The spin of six strongly repelling electrons on a seven-site cluster with 13 bonds

The seven sites have one orbital each, and the 13 bonds are 1–2–…–7, 1–4, 1–7, 2–4, 2–6, 3–7, 4–7 and 5–7. The Hamiltonian is H = −t Σ hᵢⱼ + U Σ nᵢ↑nᵢ↓, where hᵢⱼ = Σσ (c†ᵢσ cⱼσ + h.c.) hops along a bond. Here t = −1, so energies are in units of |t|.

This finite Hubbard model holds six electrons, and E(S) is its lowest energy with total spin S. Which spin does the ground state have at large U, and from which U on can that be proved?

Each U that suffices for the proof is rounded up, as are bounds marked ≤, and any U up to which a trial state wins is rounded down. Ratios and percentages come from the printed numbers.

The one-electron levels are −2.4718, −1.9196, −0.6064, 0, 0.1901, 0.9470 and 3.8607. The fully polarized state fills the lowest six, for an energy of −3.8607 at any U. There is one hole, and the product of the matrix elements −t is positive around every loop, so Nagaoka's theorem puts that state among the lowest at U = ∞. Let T be the hopping, P project on states with no doubly occupied site, and Q = 1 − P. At U = ∞ only PTP is left.

S | multiplets in P | in Q | lowest of T | lowest of PTP
0 | 35 | 455 | −9.9956 | −3.1304
1 | 63 | 525 | −9.3892 | −3.5051
2 | 35 | 105 | −7.2795 | −3.6773
3 | 7 | 0 | −3.8607 | −3.8607

The septet wins at U = ∞, and since that state feels no repulsion, its energy E* ≈ −3.8607 is an upper bound at every U. For another spin, let γ be the height of PTP above E*, and κ the depth of T below E*, so that Q(H − E*)Q ≥ U − κ. With B = QTP, the Schur complement shows that this spin lies above E* once U > κ + ‖B(PTP − E*)⁻¹B†‖, and more crudely once U > κ + ‖B‖²/γ. For S = 2 the crude value is about 3.4188 + 17.44/0.1834. Keeping all of QHQ gives the exact U at which the spin passes E*. Each value is rounded up and verified (0.3 s in all), and covers every larger U.

S | κ | γ | ‖B‖² | U that suffices: crude | with the resolvent | with all of QHQ
0 | 6.1349 | 0.7303 | 26.35 | 42.3 | 24 | 16.6
1 | 5.5285 | 0.3556 | 24.57 | 74.7 | 31.5 | 25.1
2 | 3.4188 | 0.1834 | 17.44 | 98.6 | 31 | 26.6

So the ground state is a septet for every U ≥ 26.6. The crude test asks for 3.7 times that, and the resolvent for 1.18 times. Trial states show where full polarization fails. Moving the top electron to the lowest orbital with its spin reversed gains 3.4188, and costs U times the double occupancy Σ⟨nᵢ↑⟩⟨nᵢ↓⟩ = 2×0.7824×0.1343 + 0.7281×0.2706 + 0.7387×0.0164 + 0.5668×0.0003 + 0.6733×0.1804 + 0.7284×0.2639 ≈ 0.733. A Gutzwiller factor g on the doubly occupied amplitudes trades one for the other.

g | ⟨T⟩ − E* ≤ | double occupancy ≤ | beats E* for U <
1 | −3.4187 | 0.73298 | 4.66
0.7 | −3.2402 | 0.57358 | 5.64
0.5 | −2.7291 | 0.40698 | 6.70
0.3 | −1.5910 | 0.19811 | 8.03
0.2 | −0.7363 | 0.09894 | 7.44
0.1 | 0.2484 | 0.02672 | never

The best state with one reversed spin beats E* up to U = 26.5. The threshold for full polarization therefore lies between 26.5 and 26.6. The table's best Gutzwiller state gets to 30% of the latter. Uncertified values of E(S) − E*, for the spins that depend on U, are:

U | S = 0 | S = 1 | S = 2
1 | −4.792 | −4.475 | −2.729
2 | −3.664 | −3.579 | −2.139
5 | −1.807 | −1.790 | −1.022
10 | −0.596 | −0.656 | −0.380
20 | 0.149 | −0.098 | −0.066
50 | 0.507 | 0.183 | 0.088
100 | 0.619 | 0.270 | 0.136

Other electron numbers N < 7 go the same way. Near ties at U = ∞ are left undecided.

N | E* | other S | κ | γ | ‖B‖² | U with the resolvent | with all of QHQ
2 | −4.3914 (S = 1) | 0 | 0.5522 | 0.4487 | 16.06 | 9.75 | 4.81
3 | −5.4381 (S = 1/2) | 3/2 | −0.4403 | 0.4403 | 0.00 | 0 | 0
4 | −5.8220 (S = 0) | 1 | 1.6476 | 0.1888 | 18.58 | 33.8 | 29.2
4 | the same | 2 | −0.8242 | 0.8242 | 0.00 | 0 | 0
5 | −5.162 (S = 1/2 or 3/2, within 0.01) | – | – | – | – | – | –